Lattice gas on the Shastry–Sutherland lattice, with V₁, V₂, V₅ and W

The infinite Shastry–Sutherland lattice has sites (1,−2), (−2,−1), (2,1), (−1,2), repeated with periods (6,0) and (0,6), with metric R² = x² + y². Each site has an occupation n = 0 or 1, and H = Σ V nᵢnⱼ + Σ W nᵢnⱼnₖ, counting each pair once, with couplings labelled by symmetry class. W acts on every image of the right triangle (1,−2), (2,1), (−1,2) (2 per site).

class | R² | example | pairs per site
1 | 8 | (4,−1) to (2,1) | 1/2
2 | 10 | (2,1) to (−1,2) | 2
5 | 34 | (1,−2) to (−4,1) | 2

Bound the least energy per site E₀ at each density θ from 0 to 1, for (V₁, V₂, V₅, W) = (20, 18, 19, −4), (6, 4, 1, 1), (5, 3, 1, −1), (10, 7, 5, 1) and (20, 2, 5, −1).

With spatial averages θ = ⟨n⟩, P = ⟨nᵢnⱼ⟩ and T = ⟨nᵢnⱼnₖ⟩, the energy per site is E = (1/2)V₁P₁ + 2V₂P₂ + 2V₅P₅ + 2WT. An inequality that holds in every state of a small cluster can be averaged over all the cluster's symmetry images. That makes it a linear constraint on these moments in any configuration, periodic or not. Below, a, b, c, … are the values on a cluster's sites, in order, and brackets give the classes of their pairs. Coexisting domains of two structures attain the chord between their points (θ, E). Kanamori's method proves a chord to be E₀ by writing E minus the chord as a sum of nonnegative terms.

For (20, 18, 19, −4), E = 10P₁ + 36P₂ + 38P₅ − 8T. A search of periodic cells suggests these structures, with moments (θ, P₁, P₂, P₅, T):
I: the empty lattice; (0, 0, 0, 0, 0); E = 0
II: particles only where x + y ≡ 2 mod 3 (4-site cell); (1/4, 0, 0, 0, 0); E = 0
III: particles only where x ≡ 1 mod 2 (4-site cell); (1/2, 1/2, 0, 0, 0); E = 5
IV: vacancies only where x − y ≡ 1, 11 mod 12 (8-site cell); (3/4, 1/2, 1/2, 1/2, 1/2); E = 38
V: the full lattice; (1, 1, 1, 1, 1); E = 76

On the right triangle a (1,−2), b (2,1), c (−1,2) [ab in class 2; abc in T], L₁ = ⟨ab(1−c)⟩ = P₂ − T ≥ 0.
Chord I–II is exact, as E = 8L₁ + 10P₁ + 28P₂ + 38P₅ ≥ 0.
On the 4-site cluster a (4,−1), b (2,1), c (−1,2), d (1,4) [ab, cd in class 1; bc, bd in 2; ac, ad in 5], the integer N = a+b+c+d has ⟨N⟩ = 4θ and ⟨N²⟩ = 4θ + 4P₁ + 4P₂ + 4P₅, so (N−1)(N−2) ≥ 0 gives L₂ = 1 − 4θ + 2P₁ + 2P₂ + 2P₅ ≥ 0.
Chord II–III is exact, as E − (20θ − 5) = 8L₁ + 5L₂ + 18P₂ + 28P₅ ≥ 0.
On (1,−2), (−4,1) [in class 5], L₃ = ⟨(1−a)(1−b)⟩ = 1 − 2θ + P₅ ≥ 0.
On (2,1), (−1,2) [in class 2], L₄ = ⟨(1−a)(1−b)⟩ = 1 − 2θ + P₂ ≥ 0.
On the sites of L₂, N = a+b+c+d has ⟨N⟩ = 4θ and ⟨N²⟩ = 4θ + 4P₁ + 4P₂ + 4P₅, so (N−2)(N−3) ≥ 0 gives L₅ = 3 − 8θ + 2P₁ + 2P₂ + 2P₅ ≥ 0.
Chord III–IV is exact, as E − (132θ − 61) = 8L₁ + 28L₃ + 18L₄ + 5L₅ ≥ 0.
On (4,−1), (2,1) [in class 1], L₆ = ⟨(1−a)(1−b)⟩ = 1 − 2θ + P₁ ≥ 0.
Chord IV–V is exact, as E − (152θ − 76) = 8L₁ + 38L₃ + 28L₄ + 10L₆ ≥ 0.

So at chemical potential μ the ground state has θ = 1/4 for 0 < μ < 20, θ = 1/2 for 20 < μ < 132 and θ = 3/4 for 132 < μ < 152. A linear program at fixed θ also bounds E₀, starting from the range that the one-site moment leaves each term alone (Fréchet's inequalities). The table gives its bound at the θ of II, III and IV as larger clusters are admitted, and the worst gap there, relative to the 15 by which III beats a random arrangement with the same θ, which has E = 20.

θ | 1/4 | 1/2 | 3/4 | gap
each term alone (Fréchet) | −2 | −4 | 36 | 60%
plus L on ≤ 3 sites | 0 | 0 | 38 | 33%
plus L on ≤ 4 sites | 0 | 5 | 38 | 0

For (6, 4, 1, 1), E = 3P₁ + 8P₂ + 2P₅ + 2T. The candidates are:
I: θ = 0, E = 0
II: θ = 1/4, E = 0
VI: particles only where y ≡ 1, 5 mod 9 (12-site cell); (1/3, 0, 0, 1/6, 0); E = 1/3
III: θ = 1/2, E = 3/2
VII: vacancies only where y ≡ 1, 5 mod 9 (12-site cell); (2/3, 1/3, 1/3, 1/2, 1/6); E = 5
VIII: vacancies only where x + y ≡ 2 mod 3 (4-site cell); (3/4, 1/2, 1/2, 1/2, 1/4); E = 7
V: θ = 1, E = 15

Chord I–II is exact, as E = 3P₁ + 8P₂ + 2P₅ + 2T ≥ 0.
Chord II–VI is exact, as E − (4θ − 1) = L₂ + P₁ + 6P₂ + 2T ≥ 0.
On (2,1), (−1,2), (1,4) [bc in 1; ab, ac in 2], (a+b+c−1)(a+b+c−2) ≥ 0 gives L₇ = 1 − 3θ + P₁ + 2P₂ ≥ 0.
Chord VI–III is exact, as E − (7θ − 2) = L₂ + L₇ + 4P₂ + 2T ≥ 0.
On the square a (1,−2), b (−2,−1), c (2,1), d (−1,2), add these lines, whose means follow the arrows:
  −(a + b + c + d) → −4θ
  abc + abd + acd + bcd → 4T
Over 2⁴ states the least sum is −2, so L₈ = 1 − 2θ + 2T ≥ 0.
Chord III–VII is exact, as E − (21θ − 9) = 4L₄ + L₅ + L₇ + L₈ ≥ 0.
Chord VII–VIII is exact, as E − (24θ − 11) = 6L₄ + L₅ + L₆ + L₈ ≥ 0.
On (1,−2), (2,1), (−1,2) [ab, bc in class 2; abc in T], L₉ = ⟨b(1−a)(1−c)⟩ = θ − 2P₂ + T ≥ 0.
Chord VIII–V is exact, as E − (32θ − 17) = 2L₃ + 12L₄ + 3L₆ + 2L₉ ≥ 0.
So θ = 1/4 for 0 < μ < 4, θ = 1/3 for 4 < μ < 7, θ = 1/2 for 7 < μ < 21, θ = 2/3 for 21 < μ < 24 and θ = 3/4 for 24 < μ < 32. At θ = 1/2 the linear program's bound, with Fréchet's inequalities always kept, drops from 3/2 to 1 without L₇. No other single L matters there.

For (5, 3, 1, −1), E = (5/2)P₁ + 6P₂ + 2P₅ − 2T. The candidates are:
I: θ = 0, E = 0
II: θ = 1/4, E = 0
VI: θ = 1/3, E = 1/3
III: θ = 1/2, E = 5/4
IV: θ = 3/4, E = 17/4
V: θ = 1, E = 17/2

Chord I–II is exact, as E = 2L₁ + (5/2)P₁ + 4P₂ + 2P₅ ≥ 0.
Chord II–VI is exact, as E − (4θ − 1) = 2L₁ + L₂ + (1/2)P₁ + 2P₂ ≥ 0.
Chord VI–III is exact, as E − ((11/2)θ − 3/2) = 2L₁ + L₂ + (1/2)L₇ + P₂ ≥ 0.
On a (1,−2), b (4,−1), c (2,1), d (−1,2) [ab, ac, cd in 2; bd in 5; acd in T], L₁₀ = ⟨ab(1−d) + (1−a)(1−c)(1−d) + d(1−a)(1−b)⟩ = 1 − 2θ + 3P₂ − P₅ − T ≥ 0.
Chord III–IV is exact, as E − (12θ − 19/4) = (3/2)L₁ + (1/2)L₄ + (5/4)L₅ + (1/2)L₁₀ ≥ 0.
Chord IV–V is exact, as E − (17θ − 17/2) = 2L₁ + 2L₃ + 4L₄ + (5/2)L₆ ≥ 0.
So θ = 1/4 for 0 < μ < 4, θ = 1/3 for 4 < μ < 11/2, θ = 1/2 for 11/2 < μ < 12 and θ = 3/4 for 12 < μ < 17. At θ = 1/2 the linear program's bound drops from 5/4 to 5/6 without L₁. No other single L matters there.

For (10, 7, 5, 1), E = 5P₁ + 14P₂ + 10P₅ + 2T. The candidates are:
I: θ = 0, E = 0
II: θ = 1/4, E = 0
III: θ = 1/2, E = 5/2
VIII: θ = 3/4, E = 15
V: θ = 1, E = 31

Chord I–II is exact, as E = 5P₁ + 14P₂ + 10P₅ + 2T ≥ 0.
Chord II–III is exact, as E − (10θ − 5/2) = (5/2)L₂ + 9P₂ + 5P₅ + 2T ≥ 0.
Chord III–VIII is exact, as E − (50θ − 45/2) = 5L₃ + 9L₄ + (5/2)L₅ + L₈ ≥ 0.
Chord VIII–V is exact, as E − (64θ − 33) = 10L₃ + 18L₄ + 5L₆ + 2L₉ ≥ 0.
So θ = 1/4 for 0 < μ < 10, θ = 1/2 for 10 < μ < 50 and θ = 3/4 for 50 < μ < 64.

For (20, 2, 5, −1), E = 10P₁ + 4P₂ + 10P₅ − 2T. The candidates are:
I: θ = 0, E = 0
II: θ = 1/4, E = 0
IX: particles only where y ≡ 1, 2 mod 9 (12-site cell); (1/3, 0, 1/6, 0, 0); E = 2/3
X: particles only where 4x + 3y ≡ 1, 2, 7, 10, 14, 17, 22, 23 mod 30 (20-site cell); (2/5, 0, 1/5, 1/10, 1/5); E = 7/5
XI: particles only where 3x + y ≡ 1, 11 mod 12 (8-site cell); (1/2, 0, 1/4, 1/4, 1/4); E = 3
XII: vacancies only where y ≡ 1, 2 mod 9 (12-site cell); (2/3, 1/3, 1/2, 1/3, 1/3); E = 8
IV: θ = 3/4, E = 11
V: θ = 1, E = 22

Chord I–II is exact, as E = 2L₁ + 10P₁ + 2P₂ + 10P₅ ≥ 0.
On a (−2,−1), b (4,−1), c (−4,1), d (2,1), e (−1,2), f (1,4), add:
  −(a + b + e + f) → −4θ
  ac + bd + ef → 3P₁
  ae + de → 2P₂
  af + be + bf + cf → 4P₅
  ab − cd → 0, in a further class 6, with R² = 36
  −ade → −T
Over 2⁶ states the least sum is −1, so L₁₁ = 1 − 4θ + 3P₁ + 2P₂ + 4P₅ − T ≥ 0.
Chord II–IX is exact, as E − (8θ − 2) = 2L₁₁ + 4P₁ + 2P₅ ≥ 0.
On (4,−1), (−1,2), (1,4) [bc in 1; ab, ac in 5], (a+b+c−1)(a+b+c−2) ≥ 0 gives L₁₂ = 1 − 3θ + P₁ + 2P₅ ≥ 0.
Chord IX–X is exact, as E − (11θ − 3) = 2L₁₁ + L₁₂ + 3P₁ ≥ 0.
Chord X–XI is exact, as E − (16θ − 5) = 2L₁ + L₂ + 4L₁₂ + 4P₁ ≥ 0.
On a (1,−2), b (4,−1), c (2,1), d (−1,2) [bc in 1; ab, cd in 2; bd in 5; acd in T], L₁₃ = ⟨a(1−b)(1−d) + a(1−b)(1−c) + bcd(1−a) + (1−a)(1−b)(1−c)(1−d)⟩ = 1 − 2θ + P₁ + P₅ − T ≥ 0.
Chord XI–XII is exact, as E − (30θ − 12) = 2L₅ + 2L₆ + 2L₁₂ + 2L₁₃ ≥ 0.
Chord XII–IV is exact, as E − (36θ − 16) = 4L₃ + 2L₅ + 4L₆ + 2L₁₃ ≥ 0.
Chord IV–V is exact, as E − (44θ − 22) = 2L₁ + 10L₃ + 2L₄ + 10L₆ ≥ 0.
So θ = 1/4 for 0 < μ < 8, θ = 1/3 for 8 < μ < 11, θ = 2/5 for 11 < μ < 16, θ = 1/2 for 16 < μ < 30, θ = 2/3 for 30 < μ < 36 and θ = 3/4 for 36 < μ < 44. At θ = 1/2 the linear program's bound drops from 3 to 8/3 without L₁₂. No other single L matters there.

The searches whose results were kept took 0.2 s, with candidate clusters and inequalities already listed.